Bounds on the addition energy of an open chain of 9 sites in the Hubbard model

The nine sites have one orbital each, and the eight bonds are 1–2–…–9. The Hamiltonian is H = −t Σ hᵢⱼ + U Σ nᵢ↑nᵢ↓, where hᵢⱼ = Σσ (c†ᵢσ cⱼσ + h.c.) hops along a bond. Here t = 1 and U = 4, so energies are in units of t.

E(N) is the lowest energy of this finite lattice model with N electrons and any spin. We bound Δ = E(9) + E(7) − 2E(8).

Bounds are rounded outwards (lower ones down, upper ones up). Differences and percentages come from the printed numbers.

The one-electron levels are ±1.902, ±1.618, ±1.176, ±0.618 and 0, so eight free electrons close a shell below a gap of 0.618. Site by site, the frontier orbitals are (0.43, 0.26, −0.26, −0.43, 0, 0.43, 0.26, −0.26, −0.43) at −0.618 and (0.45, 0, −0.45, 0, 0.45, 0, −0.45, 0, 0.45) at 0.

energy | N = 7 | N = 8 | N = 9 | second difference
free electrons | −10.010 | −10.628 | −10.628 | 0.618
least interaction energy | 0 | 0 | 0 | 0
best determinant found (upper bounds) | −5.352 | −4.604 | −3.779 | 0.077
Lanczos vector (upper bounds) | −6.564 | −5.932 | −4.742 | 0.558

The Lanczos vectors have spins 1/2, 0 and 1/2. To prove Δ > 0, lower bounds on E(7) and E(9) must add up to more than 2×(−5.932) = −11.864. For each N we minimize ⟨H⟩ over moments for which ⟨A†B⟩ is a positive semidefinite matrix and ⟨A†(Σnᵢ − N)⟩ = 0, averaging over the symmetry (1↔9, 2↔8, 3↔7, 4↔6), and verify the dual solution in interval arithmetic. For N = 7 and 9 every multiplet has a member with total Sᶻ = ½, so that is fixed too. Rung 0 draws A and B from 1, cᵢσ, nᵢ, nᵢ↑nᵢ↓, cᵢ↑cᵢ↓ and the spins Sᵢ, and each later rung adds a family, all together with adjoints, spin-rotated images and i ↔ j.

rung | added | most moments | seconds | E(7) ≥ | E(8) ≥ | E(9) ≥ | Δ ≥ | Δ ≤
0 | – | 263 | 0.2 | −10.010 | −10.628 | −10.628 | −8.774 | 9.950
1 | nᵢ↓cᵢ↑ on the 9 sites | 375 | 0.3 | −7.516 | −6.858 | −5.402 | −1.054 | 2.410
2 | Sᶻᵢcⱼ↑ + S⁻ᵢcⱼ↓ on the 8 bonds | 723 | 0.8 | −6.895 | −6.370 | −5.034 | −0.065 | 1.434
3 | Sᶻᵢcₖ↑ + S⁻ᵢcₖ↓ on the 7 pairs i, k two bonds apart | 1207 | 2.2 | −6.827 | −6.237 | −4.922 | 0.115 | 1.168
4 | c†ᵢσ cⱼσ′ and cᵢσ cⱼσ′ on the 8 bonds | 1657 | 4.5 | −6.809 | −6.230 | −4.915 | 0.140 | 1.154
5 | c†ⱼ↓cᵢ↑cᵢ↓ on the 8 bonds | 2284 | 8.1 | −6.756 | −6.164 | −4.895 | 0.213 | 1.022
6 | nᵢcⱼ↑ on the 8 bonds | 3086 | 20 | −6.686 | −6.079 | −4.850 | 0.328 | 0.852

Rung 3 is the first to prove Δ > 0. By the last, eight electrons are favoured over both 7 and 9 for every chemical potential between −5.932 + 6.686 = 0.754 and −4.850 + 5.932 = 1.082. Rung 3 shows that the determinants' 0.077 is too low. The last brackets on the three energies are 0.122, 0.147 and 0.108 wide, which makes that on Δ 0.524 wide, or 94% of the trial states' |Δ|.

Rung 5 gives these bounds when it is told less about the sector.

rung 5 with | E(7) ≥ | E(8) ≥ | E(9) ≥ | Δ ≥ | Δ ≤
no condition on Sᶻ | −6.813 | −6.164 | −4.937 | 0.114 | 1.022
only ⟨Σnᵢ⟩ = N | −6.813 | −6.164 | −4.937 | 0.114 | 1.022

These are some of the last rung's uncertified moments, with the symmetry-averaged trial states' in brackets.

moment | N = 7 | N = 8 | N = 9
⟨n₁⟩ | 0.792 (0.794) | 0.926 (0.929) | 1.000 (1.000)
⟨n₂⟩ | 0.796 (0.805) | 0.920 (0.931) | 1.000 (1.000)
⟨n₃⟩ | 0.740 (0.727) | 0.857 (0.850) | 1.000 (1.000)
⟨n₄⟩ | 0.780 (0.781) | 0.877 (0.882) | 1.000 (1.000)
⟨n₅⟩ | 0.785 (0.788) | 0.840 (0.816) | 1.000 (1.000)
Σ⟨nᵢ↑nᵢ↓⟩ | 0.452 (0.487) | 0.628 (0.670) | 0.817 (0.826)

Around other electron numbers, rung 5 gives:

N | E(N) ≥ | E(N) ≤ | Δ ≥ | trial Δ | Δ ≤
4 | −6.096 | −6.018 | – | – | –
5 | −6.734 | −6.607 | 0.087 | 0.328 | 0.582
6 | −7.031 | −6.868 | 0.246 | 0.565 | 0.891
7 | −6.756 | −6.564 | −0.067 | 0.328 | 0.712
8 | −6.164 | −5.932 | 0.213 | 0.558 | 1.022
9 | −4.895 | −4.742 | 1.156 | 1.620 | 1.926
10 | −2.164 | −1.932 | 0.213 | 0.558 | 1.022
11 | 1.244 | 1.436 | −0.067 | 0.328 | 0.712
12 | 4.969 | 5.132 | – | – | –